Raising a 2-RDM bound without knowing the answer: one C=N bond and one C–H σ bond of the cation C[CH+]N(C)F with its C2–H9 bond stretched to 1.50 Å

The cation C₃H₇FN⁺ (SMILES C[CH+]N(C)F, with its heavy atoms numbered from the left), with its C2–H9 bond stretched from 1.09 to 1.50 Å. Bond lengths in Å: C2–N 1.28. We keep 6 electrons in 6 localized RHF/6-31G* orbitals, and freeze the other 34. Filled in the mean field: 1 = σ(C2–N), 2 = σ(C2–H9), 3 = π(C2–N). Empty: 4 = π*(C2–N), 5 = σ*(C2–H9), 6 = σ*(C2–N).

H = Σ h_pq E_pq + ½ Σ (pq|rs)(E_pq E_rs − δ_qr E_ps), where E_pq = a_p†a_q + b_p†b_q, and a and b annihilate up and down electrons. Our bounds are for this finite model, defined by these rounded integrals, with h_pq = h_qp, (pq|rs) = (qp|rs) = (rs|pq) and all others zero. Repulsion integrals under 10 were replaced by their mean field. All energies are in millihartree.
h11 = −4134, h22 = −2847, h33 = −3157, h44 = −2714, h55 = −2260, h66 = −2642, h12 = −112, h15 = 15, h16 = 93, h25 = −405, h26 = −110, h34 = 59, h56 = −82
(11|11) = 852, (11|22) = 393, (11|33) = 609, (11|44) = 537, (11|55) = 374, (11|66) = 740, (22|22) = 588, (22|33) = 328, (22|44) = 417, (22|55) = 559, (22|66) = 420, (33|33) = 575, (33|44) = 480, (33|55) = 309, (33|66) = 562, (44|44) = 531, (44|55) = 392, (44|66) = 550, (55|55) = 589, (55|66) = 401, (66|66) = 712
(12|12) = 14, (13|13) = 80, (14|14) = 24, (15|15) = 15, (16|16) = 161, (24|24) = 31, (25|25) = 162, (26|26) = 22, (34|34) = 129, (36|36) = 32, (45|45) = 20, (46|46) = 42, (56|56) = 21
(11|15) = −23, (11|16) = −65, (11|25) = 115, (11|26) = 36, (11|34) = −48, (11|56) = 18, (22|12) = 20, (22|15) = 26, (22|16) = 63, (22|25) = 32, (22|34) = 73, (33|15) = −15, (33|16) = −80, (33|25) = 77, (33|26) = 25, (33|34) = −95, (33|56) = 15, (44|12) = 10, (44|16) = 24, (44|25) = 118, (44|26) = 10, (44|34) = 27, (55|12) = 12, (55|15) = 23, (55|16) = 64, (55|25) = −23, (55|34) = 68, (66|15) = −18, (66|16) = −26, (66|25) = 128, (66|26) = 22, (66|34) = −19
(12|15) = 12, (12|16) = 13, (12|25) = 14, (12|26) = 11, (12|34) = 10, (12|56) = 12, (13|24) = 18, (13|36) = −17, (13|45) = 13, (13|46) = 48, (14|36) = 26, (15|16) = 12, (15|34) = 10, (15|56) = 12, (16|25) = 35, (16|34) = 110, (16|56) = −14, (23|24) = 15, (23|45) = 12, (24|35) = 11, (24|45) = 23, (24|46) = 15, (25|34) = 33, (26|56) = 19, (34|56) = −11, (45|46) = 11

We want a good lower bound on the energy E of the lowest singlet, and will compare with a trial state only at the end. The variational 2-RDM (two-electron reduced density matrix) lower bound, or bootstrap, is a semidefinite program. Its unknowns are the one- and two-body moments (expectation values), and it minimizes ⟨H⟩ under conditions that the true state meets. The moments that it finds, the minimizer, need not be those of any state. They can be taken real, and averaged over spin rotations and the changes of orbitals' signs that leave H unchanged. We start with the sum rules ⟨N⟩ = 6, ⟨E_pq N⟩ = 6⟨E_pq⟩ and ⟨S²⟩ = 0, and with ⟨O†O⟩ ≥ 0 for every O that removes two electrons (the P condition), adds two (Q) or moves one (G). At each step we try further conditions, going on to larger ones, up to a limit, if none gains much. We shortlist them by their results, and from that list keep the cheapest that gains at least two thirds as much as the best.

For orbital 1, say, α1 = a1†a1, β1 = b1†b1, α1′ = 1 − α1, n1 = E11, m1 = 2 − n1, S1 is its spin, and z1, s1 and d1 project on zero, single and double occupation. Numbers are computed in floating point unless they are called proved. Proved bounds are rounded outwards. Unproved energies and gains can be off by 1 in their last digit, as we round them so that they add up. Working uses the printed numbers, an expectation value given without working uses the unrounded moments, and a 0 may be a small number rounded.

Step 1. P, Q and G give −13208.581. We show a few of the moments, rounded, in units of 10⁻⁴.
moment | meaning | minimizer
n4 | electrons in π*(C2–N) | 585
m3 | holes in π(C2–N) | 577
m2 | holes in σ(C2–H9) | 555
m2n5 | holes in σ(C2–H9) times electrons in σ*(C2–H9) | 1077
m3n4 | holes in π(C2–N) times electrons in π*(C2–N) | 1011
m1n6 | holes in σ(C2–N) times electrons in σ*(C2–N) | 226
S3·S4 | spin correlation of π(C2–N) and π*(C2–N) | −71
S1·S6 | spin correlation of σ(C2–N) and σ*(C2–N) | −53
S4·S6 | spin correlation of π*(C2–N) and σ*(C2–N) | −47
E52² | a pair from σ(C2–H9) to σ*(C2–H9) | −3100
E43² | a pair from π(C2–N) to π*(C2–N) | −2751
E61E43 | electrons from σ(C2–N) to σ*(C2–N) and from π(C2–N) to π*(C2–N) | −1652

Erdahl's T1 condition is ⟨O†O + OO†⟩ ≥ 0 for any sum O of products of three annihilators. The three-body terms cancel. T2 is like T1, but for products of a creator followed by two annihilators. The negative eigenvalues of the whole T1 matrix, over spin orbitals, add up to −1229 in those units, with most weight on products of the orbitals 245 (12%), 235 (9%), 136 (6%) and 234 (5%). Those of T2 add up to −5954, led by 3†25 (5%), 4†25 (4%), 5†25 (4%) and 2†25 (4%).

To find the numbered tests, we scan thousands of simple inequalities at the minimizer, and pick a few that it breaks, favouring short ones with a large estimated gain.

(1) The spin of σ*(C2–N) can't pair fully with σ(C2–N) and π*(C2–N) at once. They have spin j ≤ 1, and its product with a spin ½ is at least −(j + 1)/2. So S6·(S1 + S4) ≥ −s6.
⟨s6 + S1·S6 + S4·S6⟩ = 79 + (−53) + (−47) = −21, which is impossible.

(2) An odd number of electrons in π*(C2–N) leaves a net spin. With Y = n4 − 1 and T = S4 + 2 S5, Y + 2Tz is odd, so its square is at least 1, and averaging over rotations gives 3Y² + 4T² ≥ 3.
⟨Y²⟩ = ⟨1 − n4 + 2 d4⟩ = 10000 − 585 + 2(216) = 9847
⟨T²⟩ = ⟨¾ s4 + 3 s5 + 4 S4·S5⟩ = ¾(152) + 3(27) + 4(−34) = 59
⟨3Y² + 4T² − 3⟩ = 3(9847) + 4(59) − 30000 = −223, which is impossible.

Braces limit O to some orbitals. Three sets in braces give the orbitals for each of O's three factors. Doublet or quartet limits O to that spin. We can ask that a few orbitals have a positive reduced density matrix, with only the electron numbers and spins that the other orbitals can complete. Its higher moments are new unknowns, shared with any other condition on those orbitals.
A condition's cost is its number of Lagrange multipliers: one for an equation or inequality, and r(r + 1)/2 for each spin block with r rows, which makes 2034 for P, Q and G. Its least eigenvalue is that of its matrix at the current minimizer, in the moments' units, with a row for each distinct product of operators. Its gain is the rise in the bound when we add it and solve again. A density matrix has a row for each allowed state. Higher moments are chosen to make the least eigenvalue as large as possible, even where kept conditions share them.
To search for good orbitals for a type of condition, we estimate the gains of many choices, solve with up to three of the most promising, and list the best. Other candidates may just take the orbitals of a numbered test. In all we solve with 18 conditions, and list 9.
condition | cost | least eigenvalue | gain
density matrix of {4,5} | 15 | −2.2 | 0.108
(2) for every choice of orbitals | 30 | – | 0.162
T2 on {2,3} | 39 | −7.8 | 0.141
quartet T2 on {2,3,5} | 45 | −29 | 0.760
quartet T1 on {1,2,4,5,6} | 55 | −9.0 | 0.485
(1) for every choice of orbitals | 60 | – | 0.448
T1 on {2}{2,3,5}{2,4,5} | 61 | −34 | 1.251
density matrix of {1,4,6} | 105 | −1.0 | 0.609
T2 on {2,3,4}†{2}{2,4,5} | 141 | −31 | 1.229
We keep T1 on {2}{2,3,5}{2,4,5}, and the bound rises to −13207.330.

Step 2. From here on we mostly pick moments that have changed a lot, or that a test below depends on.
moment | meaning | last minimizer | minimizer
d6 | σ*(C2–N) doubly occupied | 38 | 40
m3 | holes in π(C2–N) | 577 | 544
S1·S5 | spin correlation of σ(C2–N) and σ*(C2–H9) | −5 | −16
S2·S4 | spin correlation of σ(C2–H9) and π*(C2–N) | 12 | 0
E61E52 | electrons from σ(C2–N) to σ*(C2–N) and from σ(C2–H9) to σ*(C2–H9) | −534 | −592

The negative eigenvalues of T1 add up to −988, led by 235 (8%), 245 (7%), 146 (7%) and 125 (5%). Those of T2 add up to −4774, led by 4†25 (4%), 3†25 (4%), 2†34 (3%) and 5†25 (3%).

(3) W = 2 S1·S6 + S4·S6 vanishes unless σ*(C2–N) has an unpaired electron. If only orbital 1 has one too, W ≥ −3/2, and if only 4 has, W ≥ −¾. If both have, W is ¾ in the quartet and −¾ ± ½√3 in the doublets. So, rounding down, W ≥ −(13/8) s6.
⟨(13/8) s6 + 2 S1·S6 + S4·S6⟩ = (13/8)(77) + 2(−53) + (−45) ≈ −25.9, which is impossible.

(4) X = n4 − m3, the electrons in π(C2–N) and π*(C2–N) less 2, takes integer values, so X² ≥ X.
⟨X⟩ = ⟨n4 − m3⟩ = 573 − 544 = 29
⟨X²⟩ = ⟨m3 + n4 + 2 z3 + 2 d4 − 2 m3n4⟩ = 544 + 573 + 2(193) + 2(212) − 2(963) = 1
⟨½X(X − 1)⟩ = ½(1) − ½(29) = −14, which is impossible.

We solve with 19 conditions, and list 9.
condition | cost | least eigenvalue | gain
(3) alone | 1 | – | 0.181
density matrix of {3,4} | 15 | −1.7 | 0.144
T2 on {2,3} | 39 | −3.9 | 0.060
quartet T2 on {2,3,5} | 45 | −21 | 0.632
quartet T1 on {1,2,3,4,6} | 55 | −9.2 | 0.287
(3) for every choice of orbitals | 120 | – | 0.299
T2 on {2,3,4}†{2}{2,4,5} | 141 | −14 | 0.269
T2 on {2,3,4}†{2,5}{2,4,5} | 345 | −26 | 0.753
T1 on {1,2,4}{1,2,4}{3,5,6} | 423 | −31 | 1.459
We keep T1 on {1,2,4}{1,2,4}{3,5,6}, and the bound rises to −13205.871.

Step 3.
moment | meaning | last minimizer | minimizer
d6 | σ*(C2–N) doubly occupied | 40 | 41
m2m3 | holes in σ(C2–H9) times holes in π(C2–N) | 186 | 127
S1·S5 | spin correlation of σ(C2–N) and σ*(C2–H9) | −16 | 1
S3·S6 | spin correlation of π(C2–N) and σ*(C2–N) | 23 | 25
E62² | a pair from σ(C2–H9) to σ*(C2–N) | −376 | −532

The negative eigenvalues of T1 add up to −609, led by 145 (9%), 236 (8%), 235 (8%) and 245 (7%). Those of T2 add up to −2919, led by 5†25 (3%), 5†36 (3%), 4†25 (3%) and 3†25 (3%).

(5) W = 3 S1·S6 − 5 S3·S6 vanishes unless σ*(C2–N) has an unpaired electron. If only orbital 1 has one too, W ≥ −9/4, and if only 3 has, W ≥ −5/4. If both have, W is −½ in the quartet and −3 or 4 in the doublets. So W ≥ −3 s6.
⟨3 s6 + 3 S1·S6 − 5 S3·S6⟩ = 3(74) + 3(−52) − 5(25) = −59, which is impossible.

We solve with 16 conditions, and list 8.
condition | cost | least eigenvalue | gain
quartet T2 on {1,4,6} | 45 | −7.7 | 0.155
density matrix of {1,3,6} | 105 | −1.0 | 0.213
(5) for every choice of orbitals | 120 | – | 0.128
quartet T1 | 210 | −12 | 0.259
T2 on {2,3,4}†{2,5}{2,4,5} | 345 | −9.1 | 0.184
T2 on {1,3,6} | 423 | −10 | 0.166
T1 on {5,6}{1,2,5}{1,2,3,4,5} | 808 | −17 | 0.949
T2 on {1,2,6}†{3,4}{1,2,6} | 837 | −18 | 0.626
We keep T1 on {5,6}{1,2,5}{1,2,3,4,5}, and the bound rises to −13204.922.

Step 4.
moment | meaning | last minimizer | minimizer
m2 | holes in σ(C2–H9) | 557 | 538
m1m2 | holes in σ(C2–N) times holes in σ(C2–H9) | 124 | 45
m1n5 | holes in σ(C2–N) times electrons in σ*(C2–H9) | 124 | 43
E63² | a pair from π(C2–N) to σ*(C2–N) | −322 | −384
E52m2 | an electron from σ(C2–H9) to σ*(C2–H9), times holes in σ(C2–H9) | 52 | 43

The negative eigenvalues of T1 add up to −173, led by 134 (8%), 346 (7%), 156 (7%) and 334 (6%). Those of T2 add up to −947, led by 4†34 (4%), 4†36 (4%), 2†25 (3%) and 5†25 (3%).

(6) This tests the amplitude for moving two electrons from σ(C2–H9) and π*(C2–N) to π(C2–N) and σ*(C2–H9) with the T2 operators u = b2†a2a5, v = b5†a2a5, w = b3†a2a4 and x = b4†a3a5, writing (u,v) for ⟨u†v + vu†⟩.
(u,u) = ⟨α2β2′α5 + α2′β2α5′⟩ = ⟨½ m2 − z2 + ⅔ S2·S5⟩ = ½(538) − 247 + ⅔(−10) ≈ 15.3
(v,v) = ⟨α2α5β5′ + α2′α5′β5⟩ = ⟨½ n5 − d5 + ⅔ S2·S5⟩ = ½(526) − 242 + ⅔(−10) ≈ 14.3
(w,w) = ⟨α2β3′α4 + α2′β3α4′⟩ = ⟨½ m2 − ¼ m2m3 − ¼ m2n4 + ¼ m3n4 + ⅓ S2·S3 + ⅓ S2·S4 + ⅓ S3·S4⟩ = ½(538) − ¼(78) − ¼(103) + ¼(898) + ⅓(−26) + ⅓(4) + ⅓(−71) ≈ 417
(x,x) = ⟨α3β4′α5 + α3′β4α5′⟩ = ⟨½ n5 + ¼ m3n4 − ¼ m3n5 − ¼ n4n5 + ⅓ S3·S4 + ⅓ S3·S5 + ⅓ S4·S5⟩ = ½(526) + ¼(898) − ¼(75) − ¼(74) + ⅓(−71) + ⅓(2) + ⅓(−26) ≈ 419
(u,v) = ⟨b5†b2α2′ − b5†b2α5⟩ = ⟨−½ E52n5 + ½ E52m2⟩ = −½(55) + ½(43) = −6
(u,w) = ⟨−a5†b3†b2a4⟩ = ⟨−⅓ E32E54 − ⅙ E52E34⟩ = −⅓(−338) − ⅙(188) ≈ 81
(u,x) = ⟨−a2†b4†b2a3⟩ = ⟨⅙ E43m2 − ⅓ E42E23⟩ = ⅙(21) − ⅓(−9) = 6.5
(v,w) = ⟨−a4†b5†b3a5⟩ = ⟨−⅙ E43n5 − ⅓ E53E45⟩ = −⅙(20) − ⅓(10) ≈ −6.7
(v,x) = ⟨−a3†b5†b4a2⟩ = ⟨−⅓ E32E54 − ⅙ E52E34⟩ = −⅓(−338) − ⅙(188) ≈ 81
(w,x) = 0
For O = 5u + 5v − w − x, (O,O) = 25(15.3) + 25(14.3) + 417 + 419 + 50(−6) − 10(81) − 10(6.5) − 10(−6.7) − 10(81) + 2(0) = −342, which is impossible.

We solve with 20 conditions, and list 10.
condition | cost | least eigenvalue | gain
T2 on {1,2} | 39 | 20 | 0.000
quartet T1 | 210 | −0.78 | 0.014
quartet T2 on {2,3,4,5} | 300 | −10 | 0.229
T2 on {1,2,6}†{3,4}{1,2,6} | 837 | −4.4 | 0.152
density matrix of {2,3,4,5} | 860 | −0.30 | 0.299
T2 on {2,3,5}†{2,3,4}{2,4,5} | 1074 | −6.2 | 0.164
T1 on {1,2,3}{2,4,5}{3,4,6} | 1099 | −8.7 | 0.280
quartet T2 on {1,2,3,4,5,6}†{1,4,5,6}{3,4,5,6} | 1830 | −11 | 0.640
T2 on {2,3,4,5} | 2380 | −10 | 0.229
all of T1 | 2695 | −16 | 1.063
The last addition has cut the gain of quartet T1 from 0.259 to 0.014. We keep all of T1, and the bound rises to −13203.859.

Step 5.
moment | meaning | last minimizer | minimizer
m2m3 | holes in σ(C2–H9) times holes in π(C2–N) | 78 | 47
m2n4 | holes in σ(C2–H9) times electrons in π*(C2–N) | 103 | 65
n4n5 | electrons in π*(C2–N) times electrons in σ*(C2–H9) | 74 | 42
E31E64 | electrons from σ(C2–N) to π(C2–N) and from π*(C2–N) to σ*(C2–N) | −278 | −269
E42E53 | electrons from σ(C2–H9) to π*(C2–N) and from π(C2–N) to σ*(C2–H9) | −552 | −407

The whole T1 matrix has hardly any negative part. The negative eigenvalues of T2 add up to −186, led by 5†25 (7%), 4†34 (5%), 2†25 (4%) and 4†36 (4%).

T2′ extends T2 by letting each of its two squares add its own single annihilators, on any of the same orbitals, to O.
We solve with 11 conditions, and list 7.
condition | cost | least eigenvalue | gain
quartet T1 | 210 | 0 | 0.000
T2 on {1,2,3} | 423 | 4.9 | 0.000
quartet T2 on {1,2,3,4,5} | 1275 | −0.87 | 0.031
density matrices of {1,3,4,6} and {2,3,4,5} | 1720 | −0.06 | 0.090
quartet T2 on {1,2,3,4,5,6}†{1,4,5,6}{3,4,5,6} | 1830 | −1.3 | 0.056
quartet T2 | 4095 | −2.3 | 0.149
T2′ on {1,2,3,4,5,6}†{4,5,6}{1,2,3,4,5,6} | 17853 | −12 | 0.593
We keep T2′ on {1,2,3,4,5,6}†{4,5,6}{1,2,3,4,5,6}, and the bound rises to −13203.266.

We stop here, as the conditions have grown too costly.

How much is still missing? The bound has risen by 5.315, while the sum of T2's negative eigenvalues, in units of 10⁻⁴, has gone from −5954 to −15. But that sum can't see what T2 itself misses, so a small one doesn't mean a small gap. To know, we need an upper bound.
A configuration lists the number of electrons in each orbital. The upper bound comes from a trial state, here the lowest singlet eigenvector, at −13202.904. Its main configurations, with their weights rounded down, are 222000 94.1%, 202020 2.2%, 220200 1.6%, 121101 0.72%, 221100 0.36%, 211110 0.25%. So the gap was 5.677 and is now 0.362, with 94% of it closed.

These five additions cost 21840. Leaving out each addition in turn would lose 0.000, 0.000, 0.000, 0.068 and 0.593. So T1 on {5,6}{1,2,5}{1,2,3,4,5}, for one, could now be dropped. For comparison, P, Q and G would leave 0.955 with all of T1 at a cost of 2695, or 0.127 with all of T2′ at a cost of 30201.

For the conditions that we kept, the Lagrange multipliers write H as a constant plus terms with nonnegative expectation values (a sum-of-squares certificate, too long to print). Rounding them and the trial state, checking in exact arithmetic and rounding the result outwards proves −13203.267 ≤ E ≤ −13202.904.
Evaluating the certificate in the trial state shows where the remaining gap is, rounded so as to add up: 0.008 in P, 0.018 in Q, 0.153 in G, 0.048 in all of T1 and 0.135 in T2′ on {1,2,3,4,5,6}†{4,5,6}{1,2,3,4,5,6}. The other conditions have under 0.001 each.